Two protons and three neutrons in the 0d5/2 shell with an attraction in J = 2 pairs alone: bounds on the lowest I = 7/2, T = 1/2 level

Two protons and three neutrons occupy one j = 5/2 orbit, a finite basis of 12 states. In MeV,
H = −n₂,
where n_J counts the pairs of angular momentum J = 0, …, 5 (isospin 1 for even J, 0 for odd). The lowest level thus has as many J = 2 pairs as its quantum numbers permit. Bound E, the lowest of the four levels with total spin I = 7/2 and isospin T = 1/2.

Bounds are rounded outwards (lower ones down, upper ones up). Gaps and percentages come from the printed numbers.

⟨H⟩ depends only on the mean n_J ≥ 0, so minimizing it under any conditions that every state obeys bounds E from below. There are 5·4/2 = 10 pairs, so E ≥ 10·(−1) = −10. Written as a sum over pairs, T² fixes Y = n₀ + n₂ + n₄ at T(T + 1)/2 + 3·5·3/8 = 6. Likewise I² fixes X = 2 n₁ + 6 n₂ + 12 n₃ + 20 n₄ + 30 n₅ at I(I + 1) + 5·3·j(j + 1) = 63/4 + 525/4 = 147. These sum rules give −6.000, at n₂ = 6, n₃ = 1/2 and n₅ = 7/2.

The square of the rank-k multipole operator (k = 2, …, 5) can't be negative. Recoupled into pairs, it is G_k = 5 + 2 Σ R_k(J) n_J ≥ 0, with R_k(J) = −6(−1)^J{5/2 5/2 J; 5/2 5/2 k} (a 6j symbol). The isovector one (k ≥ 1) is G′_k = 15 + 2 (Σ_(J even) − 3 Σ_(J odd)) R_k(J) n_J ≥ 0. The SO(5) quasi-spin Casimir gives n₀ = [(5 − v)(13 − v)/4 + t(t + 1) − 3/4]/6 at seniority v and reduced isospin t. State counting allows (v, t) = (3, 1/2) and (5, 1/2), with n₀ = 5/6 and 0, so n₀ ≤ 5/6.

Of these 10 inequalities the minimum violates two. Each step imposes the violated one that raises the bound most. Bounds come from the unrounded minima.
1. G′₁ = 15 − (70 n₀ − 186 n₁ + 46 n₂ − 66 n₃ − 10 n₄ + 150 n₅)/35 is −6.94 there. Imposing G′₁ ≥ 0 gives E ≥ −4.916, at n₂ ≈ 4.92, n₃ = 43/32, n₄ ≈ 1.08 and n₅ = 85/32. In its place, G₄ (which was −0.38) would give −5.860.
Now all 10 hold. The linear program's multipliers give a certificate, in which no term after the first is negative in this sector. Using Σ n_J = 10,
H = −1101/224 + (10/7) n₀ + (5/32) G′₁ − (5/28) (Y − 6) + (3/56) (X − 147) ≥ −1101/224.
Leaving out one group at a time, the linear program falls to −5.860 without the G′_k, and can spare seniority, the even-rank G_k or the odd-rank G_k.

Trial states in this sector bound E from above. One of greatest G₂, with n_J ≈ 0.59, 0.63, 3.31, 0.95, 2.09, 2.42, gives E ≤ −3.314. The best I = 7/2, T = 1/2 vector in 21 determinants (10 ms), with n_J ≈ 0.03, 0.29, 4.19, 1.42, 1.79, 2.28, gives E ≤ −4.186. The best vector's excess of 0.730 MeV over −4.916 comes from the certificate's terms (multiplier times value in the unrounded state), led by (5/32)·4.41 for G′₁ (94%) and (10/7)·0.0281 for n₀ (5%). The other 1% is rounding.

For O of the form a†a†a† (T1) or a†a†a (T2), the three-body terms of O†O + OO† ≥ 0 cancel, which leaves 25 matrix conditions on the n_J, of size ≤ 6. Step 1 violates eight, above all T2 at rank 5/2 and isospin 1/2. That one implies −7 n₀ + 39 n₁ − 2 n₂ + 9 n₃ + 5 n₄ − 6 n₅ ≥ 0, where step 1 has −8.3, and this cut alone gains nothing. With all 25, a minimum (uncertified) has n_J ≈ 0.00, 0.30, 4.54, 1.17, 1.46, 2.53.
conditions | E ≥ | gap | time
sum rules | −6.000 | 83% | <1 ms
linear program | −4.916 | 33% | <1 ms
+ T1 | −4.837 | 30% | 10 ms
+ T2 | −4.539 | 16% | 30 ms
Gaps to the upper bound are shares of the 2.186 MeV of binding below −2.000, the mean energy of all T = 1/2 states. So −4.539 ≤ E ≤ −4.186 MeV, with the lower bound from the T2 row, whose own certificate isn't printed.

Nearby spins have these numbers of levels, two lower bounds and upper bound.
I | levels | linear program | + T1, T2 | E ≤
1/2 | 2 | −5.719 | −4.854 | −3.123
3/2 | 3 | −5.559 | −4.814 | −4.543
5/2 | 4 | −5.291 | −4.747 | −4.136
7/2 | 4 | −4.916 | −4.539 | −4.186
9/2 | 4 | −4.434 | −4.054 | −2.895
11/2 | 3 | −3.844 | −3.459 | −3.004
13/2 | 2 | −3.148 | −2.755 | −2.293
15/2 | 1 | −2.344 | −1.943 | −0.964
The lowest T = 1/2 level lies at or below −4.543. Run on all 9 possible spins, listed or not, the linear program leaves I ≤ 7/2 for it, the least bound among the rest being −4.434 at I = 9/2. Adding T1 and T2 leaves I = 1/2, 3/2 or 5/2, the least bound among the rest being −4.539 at I = 7/2.